The mixture A₄B₃ in a one-dimensional trap, with contact forces

Four bosons A of mass 3 and three bosons B of mass 1 move in ℝ, each with p²/2m + ½mx² (ħ = ω = 1). A pair at distance r has V = 0.2δ(r) for AA, V = 0.2δ(r) for AB and V = −0.1δ(r) for BB. E is the ground-state energy.

Bounds, including those on the pairs' levels, are rounded outwards (lower ones down, upper ones up). The gap and percentages come from the printed numbers.

The total mass is 12 + 3 = 15. Post's identity makes H − 1/2 a sum of pair terms ½wp² + ½kr² + V, with k = mm′/15 and w = (m + m′)²/(15mm′). For gδ(r) the lowest level is η√(wk), where 2Γ(¾ − η/2)/Γ(¼ − η/2) = −γ and γ = g/(w³k)^¼.
pair | number | k | w | √(wk) | γ | η | level ≥
AA | 6 | 3/5 | 4/15 | 0.4000 | 0.6124 | 0.7747 | 0.3098
AB | 12 | 1/5 | 16/45 | 0.2667 | 0.6495 | 0.7875 | 0.2100
BB | 3 | 1/15 | 4/15 | 0.1333 | −0.5303 | 0.1302 | 0.0173
So E ≥ 0.5 + 6 × 0.3098 + 12 × 0.2100 + 3 × 0.0173 = 4.9307.

The internal kinetic energy of A₄ and B₃ can be reshared, since any normalized mix of pᵢ − P/N, pⱼ − P′/N′ and two species' relative momentum is conjugate to r, with P and P′ their total momenta. A share s from N bosons of total mass M gives like pairs w = 4s/M, and n unlike pairs √w = Σ√(s(N − 1)²/Mn) + √((M + M′)²/15MM′n). A gives 0.8 (was 4/5) to AA and 0.2 (was 1/5) to AB; B gives 0.66 (was 4/5) to AB and 0.34 (was 1/5) to BB (10 ms to optimize).
pair | w, rounded down | √(wk) | γ | η | level ≥
AA | 0.8 × 1/3 ≥ 0.26666 | 0.4000 | 0.6124 | 0.7747 | 0.3098
AB | [√(0.2 × 1/16) + √(0.66 × 1/9) + √(5/144)]² ≥ 0.32369 | 0.25444 | 0.6969 | 0.80340 | 0.2044
BB | 0.34 × 4/3 ≥ 0.45333 | 0.1738 | −0.3562 | 0.2685 | 0.0466
Now E ≥ 0.5 + 6 × 0.3098 + 12 × 0.2044 + 3 × 0.0466 = 4.9514.

From above take exp(−½Σar²), with a = 0.45 for AA, 0.14 for AB and 0.088 for BB. A pair has ⟨r²⟩ = (1/2)R and ⟨δ⟩ = 1/√(πR), where R is its resistance in a network of conductances a. Modes within A have stiffness 4 × 0.45 + 3 × 0.14 = 2.22 and within B have stiffness 4 × 0.14 + 3 × 0.088 = 0.824. Energies are rounded up.
pair | R | (1/4)a(1/m + 1/m′) | (1/4)kR | ⟨V⟩ | all such pairs
AA | 2/2.22 ≈ 0.9009 | 0.0750 | 0.1352 | 0.1189 | 1.9746
AB | (3/4)/2.22 + (2/3)/0.824 + 1/1.680 ≈ 1.7421 | 0.0467 | 0.0872 | 0.0855 | 2.6328
BB | 2/0.824 ≈ 2.427 | 0.0440 | 0.0405 | −0.0362 | 0.1449
With the centre of mass, E ≤ 5.2523.

So 4.9514 ≤ E ≤ 5.2523. The gap 0.3009 is 16% of the trial state's Σ|⟨V⟩| = 1.85, and resharing closed 6% of Post's. Gaussians of the unrounded widths overshoot the reshared levels by totals of 0.1098 for AA, 0.1770 for AB and 0.0132 for BB, leaving 0.0009 for the trial state's extra kinetic energy and rounding. Repulsion wins, as E is above the free 3.5.

Changing only AB gives:
V for AB | A's share to AB | Post | reshared | upper
−0.2δ(r) | 0.44 | 2.488 | 2.564 | 2.918
0.1δ(r) | 0.2 | 4.527 | 4.549 | 4.720
0.4δ(r) | 0.27 | 5.493 | 5.508 | 6.230